How small can the uranium atom be?

The uranium atom has 92 electrons and a fixed nucleus, with H = Σᵢ(−½∇ᵢ² − 92/rᵢ) + W (continuum, nonrelativistic, atomic units), where W sums 1/rᵢⱼ over 4186 pairs. What do bounds on energies prove about ⟨Σrᵢ⟩, ⟨Σrᵢ²⟩ and ⟨Σ1/rᵢ²⟩ in an exact ground state, of energy E?

Bounds are rounded outwards (lower ones down, upper ones up), as are the two percentages that pin ⟨Σ1/rᵢ²⟩. The gap and percentages come from the printed numbers.

The Hartree–Fock determinant [Rn] 5f⁴ 6d 7s ⁷L gives E ≤ −25664. So for an observable A and any number t, a lower bound L on H + tA gives, in the ground state, t⟨A⟩ ≥ L − E ≥ L + 25664. Smearing the 92 electrons to Gaussians of width s lowers their repulsion, and their difference from a screening charge (charges q shaped like exp(−r²/a²)) has a positive Coulomb energy. Dropping that square gives Onsager's inequality W ≥ Σᵢu(rᵢ) − D, with u(r) = maxₛ[Σq erf(r/√(a² + s²))/r − 1/(√(2π)s)] and D = ΣΣqq′/√(π(a² + a′²)). That leaves independent electrons, whose lowest levels we add up. At t = 0, (q, a) = (4, 0.024), (16.1, 0.088), (39, 0.28), (30.8, 0.93) gives D ≤ 9996.11 (the unrounded sum of self-energies near 266, 1175, 2167, 407 and cross terms near 797, 626, 149, 2414, 599, 1396). At a few radii, with one term for each Gaussian and the smeared electron's self-energy last, adding the terms as rounded:

r | best s | u(r) | screened charge 92 − ru
0.01 | 0.012 | 161 + 204 + 157 + 37 − 33 = 526 | 86.7
0.03 | 0.017 | 113 + 195 + 156 + 37 − 23 = 478 | 77.7
0.1 | 0.035 | 40.0 + 139.2 + 149.7 + 37.2 − 11.4 = 354.7 | 56.5
0.3 | 0.084 | 13.3 + 53.6 + 110.9 + 36.0 − 4.7 = 209.1 | 29.3
1 | 0.30 | 4.00 + 16.10 + 38.98 + 26.25 − 1.33 = 84.00 | 8.0
3 | 1.2 | 1.33 + 5.36 + 12.99 + 10.21 − 0.33 = 29.56 | 3.3
10 | 4.2 | 0.400 + 1.609 + 3.897 + 3.077 − 0.095 = 8.888 | 3.1

Lower bounds on the filled levels of −½∇² − 92/r + u are 1s² −3721.28, 2s² −649.51, 2p⁶ −630.05, 3s² −165.22, 3p⁶ −155.31, 3d¹⁰ −136.31, 4s² −42.00, 4p⁶ −37.35, 4d¹⁰ −28.58, 4f¹⁴ −16.45, 5s² −9.29, 5p⁶ −7.45, 5d¹⁰ −4.20, 6s² −1.61, 6p⁶ −1.16, 6d⁶ −0.61, so E ≥ −16090.60 − 9996.11 ≥ −26087. That gap, 423 or 1.6% of the upper bound's size, gets divided by t, so t can't be small, while a large t distorts the atom.

The virial theorem puts the kinetic energy at T ≤ 26087. Hardy's inequality gives ⟨Σ1/rᵢ²⟩ ≤ 8T ≤ 208696. Filling oscillator shells, 2 × 1.5 + 6 × 2.5 + 12 × 3.5 + 20 × 4.5 + 30 × 5.5 + 22 × 6.5 = 458, gives ⟨Σrᵢ²⟩ ≥ 458²/2T ≥ 4. Filling hydrogenic ones gives ⟨Σ1/rᵢ⟩ ≤ 2√((2/2 + 8/8 + 18/18 + 32/32 + 32/50)T) ≤ 696, so ⟨Σrᵢ⟩ ≥ 92²/696 ≥ 12.1. Adding tA to the one-electron potential, and refitting the screening, gives, around the best t:

A | t | L | ⟨A⟩
Σ1/rᵢ² | −0.02 | −27076 | ≤ 70600
Σ1/rᵢ² | −0.05 | −29004 | ≤ 66800
Σ1/rᵢ² | −0.1 | −35318 | ≤ 96540
Σ1/rᵢ² | 0.03 | −24880 | ≥ 26133
Σ1/rᵢ² | 0.07 | −23606 | ≥ 29400
Σ1/rᵢ² | 0.15 | −21726 | ≥ 26253
Σrᵢ | 50 | −24191 | ≥ 29.4
Σrᵢ | 100 | −22592 | ≥ 30.7
Σrᵢ | 200 | −19726 | ≥ 29.6
Σrᵢ² | 50 | −24967 | ≥ 13
Σrᵢ² | 100 | −24195 | ≥ 14
Σrᵢ² | 200 | −22950 | ≥ 13

With the term 100r², (q, a) = (2.3, 0.018), (8.9, 0.058), (25.5, 0.16), (55.3, 0.42) gives D ≤ 12675.84 and, per electron, the lower bounds 1s² −3673.51, 2s² −603.25, 2p⁶ −583.74, 3s² −121.25, 3p⁶ −111.20, 3d¹⁰ −91.74, 4s² 1.38, 4p⁶ 6.05, 4d¹⁰ 14.85, 4f¹⁴ 26.83, 5s² 48.84, 5p⁶ 51.20, 5d¹⁰ 55.40, 5f¹⁴ 60.18, so H + tA ≥ −11518.48 − 12675.84 ≥ −24195. Hence ⟨Σrᵢ²⟩ ≥ (−24195 + 25664)/100 ≥ 14. Compared with t = 0, this filling has 14 more in 5f, with 2 fewer in 6s, 6 fewer in 6p and 6 fewer in 6d.

With the term 100r, (q, a) = (2.3, 0.018), (9.8, 0.06), (27.4, 0.17), (52.1, 0.43) gives D ≤ 12663.53 and, per electron, the lower bounds 1s² −3670.42, 2s² −595.62, 2p⁶ −576.93, 3s² −107.26, 3p⁶ −97.77, 3d¹⁰ −79.54, 4s² 21.99, 4p⁶ 26.50, 4d¹⁰ 34.99, 4f¹⁴ 46.42, 5s² 69.60, 5p⁶ 71.85, 5d¹⁰ 75.90, 5f¹⁴ 80.74, so H + tA ≥ −9927.78 − 12663.53 ≥ −22592. Hence ⟨Σrᵢ⟩ ≥ (−22592 + 25664)/100 ≥ 30.7.

The term −0.05/r² lowers the effective l of s states to √(¼ − 0.1) − ½ = −0.11. Then (q, a) = (3.6, 0.02), (15.7, 0.082), (39, 0.27), (31.3, 0.91) gives D ≤ 10121.52 and, per electron, the lower bounds 1s² −4840.67, 2s² −762.65, 2p⁶ −657.58, 3s² −190.62, 3p⁶ −161.24, 3d¹⁰ −138.83, 4s² −48.96, 4p⁶ −39.02, 4d¹⁰ −29.31, 4f¹⁴ −16.80, 5s² −11.29, 5p⁶ −8.02, 5d¹⁰ −4.51, 6s² −2.05, 6p⁶ −1.35, 5f⁶ −0.78, so H + tA ≥ −18882.12 − 10121.52 ≥ −29004. Hence ⟨Σ1/rᵢ²⟩ ≤ (−29004 + 25664)/(−0.05) ≤ 66800.

For comparison, per electron in the determinant's (not canonical) orbitals:

subshell | ⟨1/r²⟩ | ⟨r⟩ | ⟨r²⟩
1s | 16757 | 0.0164 | 0.000362
2s | 1901 | 0.0687 | 0.00553
2p | 635 | 0.0580 | 0.00406
3s | 446 | 0.171 | 0.0333
3p | 149 | 0.162 | 0.0304
3d | 87.6 | 0.141 | 0.0230
4s | 121 | 0.365 | 0.150
4p | 40.4 | 0.364 | 0.150
4d | 22.7 | 0.361 | 0.149
4f | 13.9 | 0.348 | 0.141
5s | 30.7 | 0.757 | 0.638
5p | 9.97 | 0.790 | 0.698
5d | 4.89 | 0.885 | 0.888
5f | 1.68 | 1.34 | 2.19
6s | 5.27 | 1.76 | 3.44
6p | 1.54 | 1.99 | 4.44
6d | 0.412 | 3.19 | 12.1
7s | 0.362 | 5.61 | 35.7
sum over all 92 | 44891 | 59.4 | 110

So ⟨Σ1/rᵢ²⟩, of which 1s supplies 75%, is pinned between 65% and 149% of the determinant's value. The bound on ⟨Σrᵢ⟩ reaches 52% (from T alone, 20%), and that on ⟨Σrᵢ²⟩, of which 7s supplies 32%, reaches 13% (from T alone, 3.6%). Neither gets an upper bound, since for t < 0 the energy is unbounded below.